Exactly solvable pieces for the spin-1 Heisenberg model on an eight-coordinated tetragonal net, J = (1, 1/4)

Spins 1 sit on an infinite eight-coordinated tetragonal net. Its 3D cell has two sites (A1, A2), and A2(1,1,0) is A2 shifted by (1,1,0) cells. Each cell's eight bonds form two symmetry classes:
class 1, J₁ = 1: A1–A2, A1–A2(1,1,0), A1–A2(1,0,−1), A1–A2(0,1,−1) (making separate nets)
class 2, J₂ = 1/4: A1–A1(1,0,0), A1–A1(0,1,0), A2–A2(1,0,0), A2–A2(0,1,0) (making sheets)
H = Σ J Sᵢ·Sⱼ counts each bond once, with ħ = 1. Bound the ground-state energy per site, e.

Decimal bounds are rounded outwards (lower ones down, upper ones up). Gaps and percentages come from the printed numbers.

Let cₖ be the mean of ⟨S·S⟩ over class k. The classes have 2 and 2 bonds per site, so e = 2c₁ + (1/2)c₂. An operator inequality on a small piece, averaged over its symmetry copies, constrains c₁ and c₂ in any state. Minimizing e under such constraints gives a lower bound. A piece's sites are numbered as listed, and a sum of spins shares its letter with its quantum number.

Single bonds allow −2 ≤ c₁, c₂ ≤ 1, so e ≥ −5, with the optimum c = (−2, −2).

Stars.
(a) On the four-arm star {A1, A2, A2(1,1,0), A2(1,0,−1), A2(0,1,−1)}, K = S₂+S₃+S₄+S₅ and T = S₁+K give S₁·K = (1/2)T(T+1) − (1/2)K(K+1) − 1, with minimum −5 at (K, T) = (4, 3) (next −4 at (3, 2), then −3 at (2, 1)). Its four bonds of class 1 give 4c₁ ≥ −5, which the last optimum's −8 violates.
(b) On the eight-arm star {A1, A2, A1(1,0,0), A1(−1,0,0), A1(0,1,0), A1(0,−1,0), A2(1,1,0), A2(1,0,−1), A2(0,1,−1)}, K = S₂+…+S₉ and T = S₁+K give S₁·K = (1/2)T(T+1) − (1/2)K(K+1) − 1, with minimum −9 at (K, T) = (8, 7) (next −8 at (7, 6), then −7 at (6, 5)). Its bonds 1–2, 1–7, 1–8, 1–9 (class 1) and 1–3, 1–4, 1–5, 1–6 (class 2) give 4c₁ + 4c₂ ≥ −9, which the last optimum's −16 violates.
By (a) and (b), e = (3/8)(4c₁) + (1/8)(4c₁ + 4c₂) ≥ −15/8 − 9/8 = −3, now at c = (−5/4, −1).

Complete multipartite pieces.
(c) On the complete bipartite graph of 2 + 4 sites {A1, A2(1,0,0), A2, A1(1,0,0), A1(0,−1,0), A2(1,1,0)}, K = S₁+S₂, L = S₃+S₄+S₅+S₆ and T = K+L give K·L = (1/2)T(T+1) − (1/2)L(L+1) − (1/2)K(K+1), with minimum −10 at (K, L, T) = (2, 4, 2) (next −8 at (2, 3, 1)). Its bonds 1–3, 1–6, 2–4, 2–5 (class 1) and 1–4, 1–5, 2–3, 2–6 (class 2) give 4c₁ + 4c₂ ≥ −10, which the last optimum's −9 satisfies.
They gain nothing, as c = (−5/4, −1) still satisfies all 3 inequalities kept for these pieces. The others are 4c₂ ≥ −6, from equal weights on the square {A1, A1(1,1,0), A1(1,0,0), A1(0,1,0)} (opposite corners first); and 2c₁ + 4c₂ ≥ −8, from equal weights on the complete bipartite graph of 2 + 3 sites {A1, A1(1,1,0), A1(1,0,0), A1(0,1,0), A2(1,1,0)}.

Trial states give upper bounds.
Put A2 down and A1 up, reversing with each step along the first, second or third axis. Then 4 of 4 and 4 of 4 bonds are antiparallel, so c = (−1, −1) and e ≤ −5/2 = −2.5.
On each antiparallel bond of class 1, with i up and j down, now apply exp(−2iθ SˣᵢSʸⱼ), and write s = sin θ, u = cos θ. These gates commute, and a partner of spin S shortens a site's mean spin by u^(2S). Summing 2S over a site's partners gives m = 8. With g = uᵐ⁻¹, a gated bond's ⟨S·S⟩ is multiplied by gᵢgⱼ + s(gᵢ + gⱼ), and any other's by u^(2S) for each partner that its ends don't share:
  c₁ = −u¹⁴ − 2su⁷
  c₂ = −u¹⁶
At s = 0.11, c ≈ (−1.1291, −0.9072) and e ≤ −2.7118.

Each row keeps the pieces above it, except in the last column. Gaps run from the exact fractions above to the −2.7118 of the gated state, relative to its magnitude.
pieces added | inequalities kept for these pieces (the strongest for each left side) | e ≥ | gap | e ≥ from these and single bonds
single bonds | 4 | −5.0000 | 84% | −5.0000
stars | 7 | −3.0000 | 11% | −3.0000
complete multipartite pieces | 3 | −3.0000 | 11% | −4.2500
The last column also rests on:
  for complete multipartite pieces, e = (3/2)c₁ + (1/8)(4c₁ + 4c₂) ≥ −3 − 5/4 = −17/4
Of the inequalities kept in all rows together, five aren't printed above, as no bound in the table needs them.

So −3.0000 ≤ e ≤ −2.7118. The gated state leaves slack 0.4836 in (a) and 0.8548 in (b). Multiplied by 3/8 and 1/8, that is 63% and 37% of the gap of 0.2882. With e ≤ −2.7118, single bonds and the lettered inequalities force −1.250 ≤ c₁ ≤ −1.057; −1.193 ≤ c₂ ≤ −0.423. Separable pairs have c₁ ≥ −1, so there are entangled bonds in class 1.

Varying J₂ alone also uses:
  4c₂ ≥ −5, from equal weights on the four-arm star {A1, A1(1,0,0), A1(−1,0,0), A1(0,1,0), A1(0,−1,0)}
The bound is then a broken line:
J₂ | optimal c | e ≥
0 to 1 | (−5/4, −1) | −5/2 − 2J₂
1 to 2 | (−1, −5/4) | −2 − (5/2)J₂